Testing a bound from the variance for a quartic single well

(a) A particle on the line has H = −d²/dx² + V with V = x⁴ + x³/20 − 2x (ħ²/2m = 1). E₀ is its lowest energy. The state ψ = φ = e^(−(x − 1/2)²) has mean energy η and variance σ². Let C = η − σ. Prove or refute the claim E₀ ≥ C.
(b) A particle on the line has H = −d²/dx² + V with V = x⁴ + x³ − 2x (ħ²/2m = 1). The state ψ = φ = e^(−(x − 1/4)²) has mean energy η and variance σ². The rest is as in (a).
(c) A particle on the line has H = −d²/dx² + V with V = x⁴ + 2x³ − 2x (ħ²/2m = 1). The state ψ = φ = e^(−x²) has mean energy η and variance σ². The rest is as in (a).

Bounds are rounded outwards (lower ones down, upper ones up), and in the proof C is rounded towards E₀. Gaps and percentages come from the rounded numbers as printed.

(a) For ψ = φ = e^(−(x − 1/2)²), (H − 1)ψ = (x⁴ + x³/20 − 4x² + 2x)φ. Averaging over the normalized φ², x is Gaussian with mean 1/2 and variance 1/4, so ⟨x⟩ = 1/2, ⟨x²⟩ = 1/2, ⟨x³⟩ = 1/2, ⟨x⁴⟩ = 5/8, ⟨x⁵⟩ = 13/16, ⟨x⁶⟩ = 19/16, ⟨x⁷⟩ = 29/16 and ⟨x⁸⟩ = 191/64. Then
  (ψ, (H − 1)ψ) = ⟨x⁴ + x³/20 − 4x² + 2x⟩ = 5/8 + 1/40 − 2 + 1 = −7/20
  ‖(H − 1)ψ‖² = ⟨x⁸ + x⁷/10 − 3199x⁶/400 + 18x⁵/5 + 81x⁴/5 − 16x³ + 4x²⟩ = 191/64 + 29/160 − 60781/6400 + 117/40 + 81/8 − 8 + 2 = 4599/6400
so η = 1 − 7/20 = 13/20 and σ² = 4599/6400 − (7/20)² = 763/1280. So C = 13/20 − √(763/1280) = 13/20 − √3815/80 < −0.122. Some point of the spectrum lies within σ of η, but it need not be the lowest.

For real W(x), integrating ‖ψ′ + Wψ‖² by parts gives H = A†A + U, with A = d/dx + W and U = V + W′ − W². As A†A ≥ 0, E₀ ≥ inf U, and a number lies under U if the difference can be written with no negative term. With W = ax², U = (1 − a²)x⁴ + x³/20 + (2a − 2)x, and inf U is largest near a = 0.987. For W = 15x²/16,
  W′ = 15x/8 and W² = 225x⁴/256
  U = 31x⁴/256 + x³/20 − x/8
  U + 1/20 = 31x⁴/256 + x³/20 − x/8 + 1/20 = (31/256)(x² + 32x/155 − 2/5)² + (9/100)(x − 7/12)² + 17x²/9920 ≥ 0
so E₀ ≥ −1/20 = −0.05. That exceeds C, so the claim is true here. From above, E₀ ≤ η.

So −0.050 ≤ E₀ ≤ 0.650, a gap of 40% of the zero-point energy (1.75). Numerically (uncertified) E₀ ≈ 0.5866. On the same scale the lower bound misses it by 36%, and the upper by 3.6%. C ≈ −0.1221 lies below the numerical E₀ by 40% of that scale. The next level is near 3.73, against η ≈ 0.650.

(b) For ψ = φ = e^(−(x − 1/4)²), (H − 1)ψ = (x⁴ + x³ − 4x² + 3/4)φ. Averaging over the normalized φ², x is Gaussian with mean 1/4 and variance 1/4, so ⟨x²⟩ = 5/16, ⟨x³⟩ = 13/64, ⟨x⁴⟩ = 73/256, ⟨x⁵⟩ = 281/1024, ⟨x⁶⟩ = 1741/4096, ⟨x⁷⟩ = 8485/16384 and ⟨x⁸⟩ = 57233/65536. Then
  (ψ, (H − 1)ψ) = ⟨x⁴ + x³ − 4x² + 3/4⟩ = 73/256 + 13/64 − 5/4 + 3/4 = −3/256
  ‖(H − 1)ψ‖² = ⟨x⁸ + 2x⁷ − 7x⁶ − 8x⁵ + 35x⁴/2 + 3x³/2 − 6x² + 9/16⟩ = 57233/65536 + 8485/8192 − 12187/4096 − 281/128 + 2555/512 + 39/128 − 15/8 + 9/16 = 47241/65536
so η = 1 − 3/256 = 253/256 and σ² = 47241/65536 − (3/256)² = 369/512. So C = 253/256 − √(369/512) < 0.14.

With W = bx² + ax, U = (1 − b²)x⁴ + (1 − 2ab)x³ − a²x² + (2b − 2)x + a, and inf U is largest near a = 0.462 and b = 0.933. For W = 5x²/6 + x/2,
  W′ = 5x/3 + 1/2 and W² = 25x⁴/36 + 5x³/6 + x²/4
  U = 11x⁴/36 + x³/6 − x²/4 − x/3 + 1/2
  U − 1/4 = 11x⁴/36 + x³/6 − x²/4 − x/3 + 1/4 = (11/36)(x² + 3x/11 − 3/4)² + (5/36)(x − 3/4)² + 37x²/792 ≥ 0
so E₀ ≥ 1/4 = 0.25. That exceeds C, so the claim is true here. From above, E₀ ≤ η.

So 0.25 ≤ E₀ ≤ 0.99, a gap of 42% of the zero-point energy (1.76). Numerically (uncertified) E₀ ≈ 0.904. On the same scale the lower bound misses it by 37%, and the upper by 4.9%. C ≈ 0.139 lies below the numerical E₀ by 43% of that scale. The next level is near 3.89, against η ≈ 0.988.

(c) For ψ = φ = e^(−x²), (H − 1)ψ = (x⁴ + 2x³ − 4x² − 2x + 1)φ. Averaging over the normalized φ², x is Gaussian with mean 0 and variance 1/4, so ⟨x⟩ = 0, ⟨x²⟩ = 1/4, ⟨x³⟩ = 0, ⟨x⁴⟩ = 3/16, ⟨x⁵⟩ = 0, ⟨x⁶⟩ = 15/64, ⟨x⁷⟩ = 0 and ⟨x⁸⟩ = 105/256. Then
  (ψ, (H − 1)ψ) = ⟨x⁴ + 2x³ − 4x² − 2x + 1⟩ = 3/16 − 1 + 1 = 3/16
  ‖(H − 1)ψ‖² = ⟨x⁸ + 4x⁷ − 4x⁶ − 20x⁵ + 10x⁴ + 20x³ − 4x² − 4x + 1⟩ = 105/256 − 15/16 + 15/8 − 1 + 1 = 345/256
so η = 1 + 3/16 = 19/16 and σ² = 345/256 − (3/16)² = 21/16. So C = 19/16 − √(21/16) = 19/16 − √21/4 < 0.05.

With W = bx² + ax, U = (1 − b²)x⁴ + (2 − 2ab)x³ − a²x² + (2b − 2)x + a, and inf U is largest near a = 0.923 and b = 0.592. For W = x²/2 + x,
  W′ = x + 1 and W² = x⁴/4 + x³ + x²
  U = 3x⁴/4 + x³ − x² − x + 1
  U − 1/4 = 3x⁴/4 + x³ − x² − x + 3/4 = (3/4)(x² + 2x/3 − 1)² + x²/6 ≥ 0
so E₀ ≥ 1/4 = 0.25. That exceeds C, so the claim is true here.

Upper bound. The mean energy of any trial state is at least E₀. Take ψ = φ = e^(−3x²/4), so that ψ′/φ = −3x/2. Averaging over the normalized φ², x is Gaussian with mean 0 and variance 1/3, so ⟨x⟩ = 0, ⟨x²⟩ = 1/3, ⟨x³⟩ = 0 and ⟨x⁴⟩ = 1/3. Then
  kinetic = ⟨9x²/4⟩ = 3/4
  potential = ⟨x⁴ + 2x³ − 2x⟩ = 1/3
and E₀ ≤ 3/4 + 1/3 = 13/12 < 1.09.

So 0.25 ≤ E₀ ≤ 1.09, a gap of 51% of the zero-point energy (1.66). Numerically (uncertified) E₀ ≈ 0.974. On the same scale the lower bound misses it by 44%, and the upper by 7.0%. C ≈ 0.042 lies below the numerical E₀ by 56% of that scale. The next level is near 3.17, against η ≈ 1.19.